Bounds on ground-state correlations in the Kondo lattice model on the chain at n = 1

Spin-½ electrons move on an infinite one-dimensional lattice. Each site i also has a localized spin ½, labelled i′. The bonds are j–(j+1). Each site has two bonds.

  H = −Σ_bonds t T_ij + Σ_sites J_K S_i·S_i′,

with T_ij = Σ_σ (c†_iσ c_jσ + h.c.), q_i = n_i − 1 and S_i the spin at i. Here t = 1 and J_K = 1.5. There is n = 1 electron per site, and e is the ground-state energy per site. What can be proved about ⟨S_0·S_0′⟩ and ⟨q_0²⟩ and about other local means, in any ground state averaged over the translations and point symmetries of H?

Bounds and proved ranges are rounded outwards (lower ends down, upper ends up). Percentages and ratios come from the printed numbers.

Averaging also over spin rotations and the particle–hole symmetry changes none of the means bounded here. The state's expectation values (moments) have the given density, and obey four more kinds of constraint. Minimizing and maximizing a mean over all symmetric moments that do so is a semidefinite program, whose dual certifies the range.

Positivity: ⟨O†O⟩ ≥ 0 for every O on one bond, and for all linear combinations of the following. Operators are taken from windows: those of radius 0 to 6, counted in bonds, around the sites 0 1 hold 2, 4, 6, 8, 10, 12 and 14 sites. The largest supplies c_i; {b_i, S_i′ c_i}. That of radius 3 supplies S_i; {n_i, n_i², S_i S_i′}; c_i c_i; c†_i c_j; c_i c_j; q_i c_j; S_i c_j; c†_i c_j c_j; S_i S_j; q_i c_l. Here a pair i, j is a bond; l is two bonds from i; b_iσ = (2n_i,−σ − 1)c_iσ. Adjoints and all spin components are included, and an index may be primed. These involve 793 moments and give e ≥ −1.6169.

Energy: a ground state lies below every trial state. Uncorrelated sites, filled at random so as to minimize just the on-site terms, have energy −1.125. A Fermi sea among frozen local spins (hardly any net spin) gives e ≤ −1.3526. Matrix-product states of bond dimension 16, 40 and 100 give e ≤ −1.5895, −1.5913 and −1.5914. So the moments' energy is held below −1.5914.

Stationarity: ⟨[H, O]⟩ = 0 for every number-conserving O. A search among O of low degree gave 13 independent equations with no new moments, raising the bound to −1.6131.

Stability: the state is a ground state of H − μN for some chemical potential μ, so ⟨O†[H − μN, O]⟩ ≥ 0. This is imposed for linear combinations of one-site operators from the window of radius 3. Particle–hole symmetry allows μ = 0, so they may add or remove particles. For Hermitian O it is the sum rule ⟨[O, [H, O]]⟩ ≥ 0:
  O = q_0 gives 2⟨T_01⟩ ≥ 0;
  O = Sᶻ_0 gives −⟨S_0·S_0′⟩ + 0.5⟨T_01⟩ ≥ 0.

The table has the proved ranges as constraints are added, and then as some are weakened again.
constraints | ⟨S_0·S_0′⟩ | ⟨q_0²⟩ | seconds
single bonds and energy | −0.699 to 0.142 | 0.050 to 0.811 | <0.1
positivity and energy | −0.554 to −0.328 | 0.189 to 0.388 | 3
+ stationarity | −0.502 to −0.378 | 0.250 to 0.332 | 3
+ stability | −0.502 to −0.380 | 0.250 to 0.332 | 3
all four, with the mean-field ceiling −1.3526 | −0.542 to −0.115 | 0.207 to 0.556 | 3
no energy ceiling | −0.542 to −0.111 | 0.207 to 0.569 | 3
no energy ceiling and no stability | −0.562 to 0.250 | 0.000 to 1.000 | 2
For ⟨S_0·S_0′⟩, stationarity narrows the range by 45%, and stability then narrows it by 1.6%. With no ceiling it is 3.5 times as wide, and there stability cuts 47% of the range. For ⟨q_0²⟩, stationarity narrows the range by 59%. With no ceiling it is 4.4 times as wide, and there stability cuts 64% of the range.

With all constraints, and P_ij = c†_i↑ c†_i↓ c_j↓ c_j↑ + h.c., the proved ranges are these, beside uncertified values.
mean | bonds apart | proved range | best trial state | mean field
⟨q_0²⟩ | 0 | 0.250 to 0.332 | 0.277 | 0.434
⟨T_01⟩ | 1 | 0.838 to 1.021 | 0.897 | 1.217
⟨T_03⟩ | 3 | −0.299 to 0.068 | −0.110 | −0.338
⟨S_0·S_0′⟩ | 0 | −0.502 to −0.380 | −0.463 | −0.091
⟨S_0·S_1⟩ | 1 | −0.168 to −0.079 | −0.118 | −0.172
⟨S_0′·S_1′⟩ | 1 | −0.356 to −0.059 | −0.256 | −0.250
⟨S_0·S_2⟩ | 2 | −0.093 to 0.125 | 0.020 | 0.035
⟨S_0′·S_2′⟩ | 2 | −0.305 to 0.250 | 0.073 | 0.250
⟨S_0′·S_3′⟩ | 3 | −0.407 to 0.250 | −0.036 | −0.250
⟨S_0·S_3⟩ | 3 | −0.148 to 0.139 | −0.009 | −0.044
⟨q_0 q_1⟩ | 1 | −0.167 to −0.085 | −0.123 | −0.185
⟨q_0 q_2⟩ | 2 | −0.062 to 0.035 | −0.010 | −0.009
⟨q_0 q_3⟩ | 3 | −0.078 to 0.071 | −0.004 | −0.014
⟨P_01⟩ | 1 | 0.086 to 0.165 | 0.123 | 0.185
⟨P_02⟩ | 2 | −0.069 to 0.044 | −0.010 | −0.009
⟨P_03⟩ | 3 | −0.091 to 0.091 | 0.004 | 0.014

The sign of the spin correlation is antiferromagnetic for ⟨S_0·S_0′⟩, ⟨S_0·S_1⟩ and ⟨S_0′·S_1′⟩, and left open for ⟨S_0·S_2⟩, ⟨S_0′·S_2′⟩, ⟨S_0′·S_3′⟩ and ⟨S_0·S_3⟩. The ranges exclude the mean-field value of 7 of these means. The energy itself is known to 4.7% of the 0.4664 gained over the uncorrelated sites: −1.6131 ≤ e ≤ −1.5914.